Closed-form bounds for a C₂₃H₁₇ radical with four hexagons in the Hubbard model

The molecule is C₂₃H₁₇, with the SMILES [CH2]c1cccc(C=Cc2c3ccccc3cc3ccccc23)c1. Its 23 carbons, numbered in that order, have one π orbital each, and the 26 bonds are 1–2–…–22, 2–23, 6–23, 9–22, 10–15 and 17–22. The Hamiltonian is H = −t Σ hᵢⱼ + U Σ nᵢ↑nᵢ↓, where hᵢⱼ = Σσ (c†ᵢσ cⱼσ + h.c.) hops along a bond. Here t = 1 and U = 1, so energies are in units of t.

We bracket E₀, the lowest energy of this finite lattice model with 23 π electrons, from the bond graph and its spectrum. Working figures are rounded, while bounds come from interval arithmetic.

Bounds are rounded outwards (lower ones down, upper ones up), and working figures to the nearest. Gaps and percentages come from the printed bounds.

The graph is bipartite, with the 12 atoms 1, 3, 5, 7, 9, 11, 13, 15, 17, 19, 21 and 23 on one sublattice and 11 on the other, so by Lieb's theorem the ground state has spin 1/2. Its adjacency matrix A has one zero eigenvalue, and the others are ±x, where y = x² solves y¹¹ − 26y¹⁰ + 289y⁹ − … − 112 = 0. So x = 2.4772, 2.2016, 2, 1.7145, 1.4142 (twice), 1.1539, 1 (twice), 0.8083 and 0.3034. Dropping the repulsion gives E₀ ≥ −2Σx ≥ −30.975.

At half filling the repulsion equals 0.5Σ(nᵢ − 1)². Give each atom all of its repulsion and half of each hop. Its d neighbours act as one orbital with hopping √d/2, so that star's lowest energy is 0.25 − √(0.0625 + d). With one of degree 1, 15 of degree 2 and seven of degree 3, E₀ ≥ −0.7808 − 15×1.1862 − 7×1.5000 = −29.0738.

Langer and Mattis's bound splits H − 5.75 by spin, into two copies of Tσ + 0.25Σsᵢ(nᵢσ − ½), where Tσ is one spin's hopping and sᵢ = 2nᵢ,−σ − 1 = ±1 is conserved. With s the diagonal matrix of those signs, each is at least −½tr√(A² + 0.0625 − 0.25(As + sA)). Changing sign on one sublattice reverses only the last term, so by concavity it can be dropped:
E₀ ≥ 5.75 − tr√(A² + 0.0625) ≈ 5.75 − 2(2.4898 + 2.2157 + 2.0156 + 1.7326 + 2×1.4361 + 1.1807 + 2×1.0308 + 0.8461 + 0.3931) − 0.25 = −26.1148, and the certified bound is E₀ ≥ −26.115.

Counting closed walks avoids the eigenvalues. From tr A² = 52, Jensen's inequality gives E₀ ≥ 5.75 − 23√(52/23 + 0.0625) ≥ −29.308. The graph has 26 bonds, 36 two-bond paths, 49 three-bond paths, seven three-armed stars and four 6-cycles, so tr A⁴ = 2×26 + 4×36 = 196 and tr A⁶ = 2×26 + 12×36 + 6×49 + 12×7 + 12×4 = 910. The Gauss rule with these moments of y = x² has nodes at the roots of 902y² − 5369y + 4452, 0.9958 and 4.9565, with weights 15.6537 and 7.3463. It can only overestimate √(y + 0.0625), whose fourth derivative is negative, so E₀ ≥ −26.812, which recovers 78% of the 3.193 that Jensen lost.

For upper bounds, let the two spins fill the negative levels of −A with opposite staggered potentials ±Δ. At Δ = 0.05, with ω = √(x² + Δ²), each eigenvalue ±x contributes −x²/ω to the hopping energy and Δ/ω to the total staggered moment.

x | eigenvalues | ω | x²/ω | Δ/ω
2.4772 | 2 | 2.478 | 2.476 | 0.020
2.2016 | 2 | 2.202 | 2.201 | 0.023
2.0000 | 2 | 2.001 | 1.999 | 0.025
1.7145 | 2 | 1.715 | 1.714 | 0.029
1.4142 | 4 | 1.415 | 1.413 | 0.035
1.1539 | 2 | 1.155 | 1.153 | 0.043
1.0000 | 4 | 1.001 | 0.999 | 0.050
0.8083 | 2 | 0.810 | 0.807 | 0.062
0.3034 | 2 | 0.307 | 0.300 | 0.163
0.0000 | 1 | 0.050 | 0.000 | 1.000

The hopping energy is −30.948, and the moment per atom is m = 0.0900. Each atom's double occupancy is (1 − mᵢ²)/4, and uneven moments only lower the total, so this spin-density wave's repulsion is at most 5.75(1 − m²) ≈ 5.703, and E₀ ≤ −25.244. A self-consistent unrestricted determinant reaches −25.339, with |n↑ − n↓| = 0.68 (1), 0.18 (23), 0.16 (3), 0.15 (5), 0.06 (2), 0.04 (4), 0.03 (6), 0.02 (7, 8, 16), 0.01 (9), 0.005 (10, 22), 0.004 (12, 14, 18, 20), 0.003 (11, 21) and 0.002 (13, 15, 17, 19) on the atoms in brackets.

A product of singlets puts the six-electron ground state on the hexagons {2, 3, 4, 5, 6, 23}, {10, 11, 12, 13, 14, 15} and {17, 18, 19, 20, 21, 22} (at most −6.6011 each) and the two-electron one on 8–9 (0.5 − √4.25 = −1.5616), and leaves one electron on each of atoms 1, 7 and 16. The other seven bonds average to zero, so E₀ ≤ −21.364.

With the unrestricted determinant, −26.115 ≤ E₀ ≤ −25.339, a gap of 3.1% of that state's binding energy from separate atoms. Redoing the closed-form constructions at other U gives:

U | E₀ ≥ | ≤ spin-density wave | ≤ product of singlets | gap to the best of these
0.5 | −28.391 | −28.105 | −23.591 | 1.0%
2 | −22.323 | −19.646 | −17.464 | 14%
4 | −16.922 | −11.949 | −11.834 | 42%
8 | −10.963 | −6.353 | −6.616 | 66%
16 | −6.164 | −3.230 | −3.427 | 80%